Three bosons on a ring with a barrier

Three bosons (ħ = m = 1) move in the continuum on a ring of circumference 4, with −2 ≤ x ≤ 2, in the potential v(x) = 0.2χ[−0.5, 0.5], where χ is 1 on its interval and 0 elsewhere. They have the Rydberg-dressed repulsion w(r) = 0.5/[1 + r⁶] along the chord r = (4/π)|sin(πΔx/4)|. E is the lowest level without flux. What does a flux Φ of half a quantum do?

Bounds, including those on w and one-particle levels, are rounded outwards (lower ones down, upper ones up). Tabulated gaps come from the printed numbers.

The lowest one-particle levels are:
Φ | orbital | free wavenumber | energy to first order in v | certified at least
0 | 1 | 0 | 0 + 0.050 | 0.046
0 | 2, 3 | ±(1/2)π | 1.234 + 0.050 ± 0.032 | 1.251, 1.317
½ | 1, 2 | ±(1/4)π | 0.308 + 0.050 ± 0.045 | 0.313, 0.400
Dropping w gives E ≥ 3 × 0.046 = 0.138, and w ≥ w(4/π) ≥ 0.095 for each of three pairs raises that to 0.423.

A preliminary trial state gives E ≤ 1.06. Bazley's inequality w ≥ P[P(w + c)⁻¹P]⁻¹P − c holds for any projection P and shift c > 0. If P keeps the orbital products with energy under the cutoff 1.06 + 3c, all others stay at or above 1.06, and a finite matrix gives the bound. Projected singly, the pairs in the orbitals (1,1,1), even or odd under exchange, would trade means for harmonic means:
pair | number | ⟨w⟩ | 1/⟨1/(w + 0.05)⟩ − 0.05
(1,1) even | 3 | 0.315 | 0.233
First order is about 0.138 + 3 × 0.315 ≈ 1.083. The cutoff 1.21 keeps one state and gives 0.837. The best trial state's main configurations in the first eight orbitals have these uncertified weights.
orbitals | energy | in that matrix's lowest state | in the best trial state
(1,1,1) | 3 × 0.046 = 0.138 | 1.0000 | 0.9889
(1,2,2) | 0.046 + 2 × 1.251 = 2.548 | left out | 0.0056
(1,3,3) | 0.046 + 2 × 1.317 = 2.680 | left out | 0.0048
(1,1,3) | 2 × 0.046 + 1.317 = 1.409 | left out | 0.0007
all others | – | under 0.0005 | under 0.0005

Rayleigh–Ritz gives upper bounds, and gaps are relative to w's effect, 0.916.
c | cutoff | states | lower | upper | gap | time
0.05 | 1.21 | 1 | 0.83 | 1.09 | 28% | 20 ms
0.5 | 2.56 | 4 | 1.018 | 1.068 | 5.5% | 20 ms
1 | 4.06 | 10 | 1.0529 | 1.0547 | 0.20% | 20 ms
3 | 10.06 | 25 | 1.05409 | 1.05447 | 0.041% | 20 ms
7 | 22.06 | 71 | 1.05429 | 1.05447 | 0.020% | 30 ms
15 | 46.06 | 203 | 1.0544102 | 1.0544135 | 0.00036% | 60 ms
At the fixed cutoff 22.06, c = 0.35 gives 1.05261, c = 3.5 gives 1.05414, c = 7 gives 1.05429 and c = 7.7 gives only the omitted states' 22.06 − 3 × 7.7 = −1.04. Altogether 1.0544102 ≤ E ≤ 1.0544135. Even without w, the enclosures of the orbital energies would leave a gap of 1.2×10⁻⁶.

The same method encloses the other state.
state | bound without w | main orbitals and weight | lower | upper | minus E
lowest level at Φ = ½ | 0.939 | (1,1,1), 63% | 1.9501112 | 1.9501142 | [0.8956977, 0.8957040]
The flux raises the ground state by between 0.8956977 and 0.8957040.

Other repulsions give:
w | ground state at Φ = 0 | at Φ = ½ | shift
0.05/[1 + r⁶] | [0.23335, 0.23336] | [1.05049, 1.05050] | [0.81713, 0.81715]
0.125/[1 + r⁶] | [0.37340, 0.37341] | [1.21262, 1.21263] | [0.83921, 0.83923]
0.25/[1 + r⁶] | [0.60382, 0.60383] | [1.47120, 1.47121] | [0.86737, 0.86739]
0.75/[1 + r⁶] | [1.49300, 1.49301] | [2.39913, 2.39915] | [0.90612, 0.90615]